Sums of squares for the quantum Ashkin–Teller chain

Each cell n ∈ ℤ has two spins ½, with Pauli matrices (Xₙ, Yₙ, Zₙ) and (X′ₙ, Y′ₙ, Z′ₙ), and

H = Σₙ [−XₙXₙ₊₁ − X′ₙX′ₙ₊₁ − Zₙ − Z′ₙ − 0.75 (XₙX′ₙXₙ₊₁X′ₙ₊₁ + ZₙZ′ₙ)].

Bound the ground-state energy per cell, e, by writing H as a constant plus squares.

Bounds are rounded outwards (lower ones down, upper ones up), but values after ≈ are rounded to the nearest. Gaps come from the printed numbers, unless stated otherwise.

Term by term, e ≥ −5.5. Anticommuting terms do better: (−X₁X₂ − Z₁)² = 2, (−Z′₁ − 0.75X₁X′₁X₂X′₂)² = 1.5625 and (−X′₁X′₂ − 0.75Z₁Z′₁)² = 1.5625, so e ≥ −√2 − 1.25 − 1.25 ≥ −3.915.

A square A†A has a nonnegative mean, and a Pauli string's lies in [−1, 1]. Write ≃ for equality once summed over translates.
A = 7 − 10Z′₁ + 4X₁X₂ + 6iY₁X₂ − 7X′₁X′₂ + 6X₁Z′₁X₂ has A†A = 286 − 48Z₁ − 92Z′₁ − 72Z₁Z′₁ − 64X₁X₂ − 98X′₁X′₂ + 4X₁Z′₁X₂ − 56X₁X′₁X₂X′₂.
B = 2 − 4X₁X₂ − 3iY₁X₂ + X′₁X′₂ has B†B = 30 − 24Z₁ − 16X₁X₂ + 4X′₁X′₂ − 8X₁X′₁X₂X′₂.
The summand of H is then ≃ (1/96) A†A + (1/48) B†B − 173/48 − (1/24) Z′₁ − (1/16) X′₁X′₂ − (1/24) X₁Z′₁X₂, so e ≥ −173/48 − 1/24 − 1/16 − 1/24 = −15/4 ≈ −3.7500.

A better choice:
C = 1 − 6Z′₂ − 7X₁X₂ − 2iY₁X₂ + 11X′₁X′₂ + 11iX′₁Y′₂ has C†C = 332 − 28Z₁ − 254Z′₂ − 14X₁X₂ − 110X′₁X′₂ + 84X₁X₂Z′₂ − 154X₁X′₁X₂X′₂ − 44Y₁X′₁X₂Y′₂ ≃ 332 − 28Z₁ − 254Z′₁ − 14X₁X₂ − 110X′₁X′₂ + 84X₁X₂Z′₂ − 154X₁X′₁X₂X′₂ − 44Y₁X′₁X₂Y′₂.
D = 5 − 4Z₂ + 5Z′₂ − 2Z₂Z′₂ − 8X₁X₂ − 4iY₁X₂ − 4iX′₁Y′₂ has D†D = 166 − 64Z₁ − 60Z₂ + 66Z′₂ − 60Z₂Z′₂ − 80X₁X₂ − 32Y₁Y₂ − 40X′₁X′₂ + 16X′₁Z₂X′₂ − 80X₁X₂Z′₂ − 16Y₁Y₂Z′₂ + 32Y₁X′₁X₂Y′₂ ≃ 166 − 124Z₁ + 66Z′₁ − 60Z₁Z′₁ − 80X₁X₂ − 32Y₁Y₂ − 40X′₁X′₂ + 16X′₁Z₂X′₂ − 80X₁X₂Z′₂ − 16Y₁Y₂Z′₂ + 32Y₁X′₁X₂Y′₂.
E = 8 − 3Z₂ − 3Z₂Z′₂ + 2Y₁Y₂ + iX′₁Y′₂ − 5X₂X₃ has E†E = 112 − 48Z₂ + 18Z′₂ − 48Z₂Z′₂ + 32Y₁Y₂ − 80X₂X₃ − 6X′₁Z₂X′₂ ≃ 112 − 48Z₁ + 18Z′₁ − 48Z₁Z′₁ − 80X₁X₂ + 32Y₁Y₂ − 6X′₁Z₂X′₂.
F = 5 + 3Z₂ − 10Z′₂ − 2Z₂Z′₂ + 2iY₁X₂ − 2Y₁Y₂ + 8iX′₁Y′₂ has F†F = 210 + 62Z₂ − 112Z′₂ − 80Z₂Z′₂ − 32Y₁Y₂ − 160X′₁X′₂ − 32X′₁Z₂X′₂ + 48Y₁Y₂Z′₂ + 32Y₁X′₁X₂Y′₂ ≃ 210 + 62Z₁ − 112Z′₁ − 80Z₁Z′₁ − 32Y₁Y₂ − 160X′₁X′₂ − 32X′₁Z₂X′₂ + 48Y₁Y₂Z′₂ + 32Y₁X′₁X₂Y′₂.
The summand of H is then ≃ 0.00487 C†C + 0.00511 D†D + 0.0065 E†E + 0.00162 F†F − 3.5333 − 0.01844 Z₁ − 0.03584 Z′₁ − 0.0018 Z₁Z′₁ − 0.00302 X₁X₂ + 0.00736 Y₁Y₂ − 0.0007 X′₁X′₂ + 0.00908 X′₁Z₂X′₂ − 0.00028 X₁X₂Z′₂ + 0.004 Y₁Y₂Z′₂ − 0.00002 X₁X′₁X₂X′₂ − 0.00108 Y₁X′₁X₂Y′₂, so e ≥ −3.61492, after subtracting the sizes of the leftover strings.

Matrix-product states of bond dimension χ give e ≤ −3.237 (χ = 2), −3.257 (χ = 4), −3.260 (χ = 8) and −3.261 (χ = 16 to 32). From its unrounded means, the best has ⟨C†C⟩ = 27.5, ⟨D†D⟩ = 11.2, ⟨E†E⟩ = 11.32 and ⟨F†F⟩ = 26. With their weights these contribute 0.134 + 0.057 + 0.074 + 0.042 = 0.307 to its excess of about 0.354 over −3.61492, and the leftover strings the rest. The best product state found has −3.129, which puts the correlation energy at about 0.132. Gaps to −3.261 below are fractions of that.

A semidefinite program finds the best squares built from all strings, of limited length, in a window of sites (ordered 1, 1′, 2, …), with leftover terms of H bounded by their size:

most factors | most sites spanned | window | strings | e ≥ | gap | time
1 | 1 | 4 | 13 | −4.329 | 809% | 0.01 s
1 | 1 | 12 | 37 | −4.136 | 663% | 0.01 s
2 | 2 | 4 | 40 | −3.677 | 315% | 0.02 s
2 | 2 | 10 | 112 | −3.427 | 126% | 0.07 s
2 | 3 | 6 | 100 | −3.447 | 141% | 0.07 s
3 | 3 | 4 | 112 | −3.677 | 315% | 0.05 s
3 | 3 | 6 | 208 | −3.437 | 133% | 0.2 s
2 | 3 | 10 | 184 | −3.366 | 80% | 0.2 s
3 | 3 | 8 | 304 | −3.361 | 76% | 1 s
3 | 4 | 6 | 397 | −3.437 | 133% | 0.5 s
4 | 4 | 6 | 640 | −3.437 | 133% | 2 s

So −3.361 ≤ e ≤ −3.261. The lower bound comes from the row (3, 3, 8), by a separate certificate that is not printed. The row (2, 3, 10) falls from −3.366 to −3.375 when the squares may not use XₙXₙ₊₁ anywhere, −3.375 without X′ₙX′ₙ₊₁, −3.372 without Z′ₙ, −3.372 without Zₙ, −3.371 without X′ₙ, −3.371 without Xₙ and −3.370 without XₙX′ₙ. Dropping the identity alone widens its unrounded gap by under 1%. Other strings, which it uses no more than these, were not tested.

uncertified mean | best row's optimum | trial state
XₙXₙ₊₁ | 0.628 | 0.622
X′ₙX′ₙ₊₁ | 0.628 | 0.622
Zₙ | 0.627 | 0.600
Z′ₙ | 0.627 | 0.600
XₙX′ₙXₙ₊₁X′ₙ₊₁ | 0.568 | 0.557
ZₙZ′ₙ | 0.567 | 0.533
YₙYₙ₊₁ | −0.240 | −0.176
X′ₙZₙ₊₁X′ₙ₊₁ | 0.299 | 0.281
XₙXₙ₊₁Z′ₙ₊₁ | 0.297 | 0.281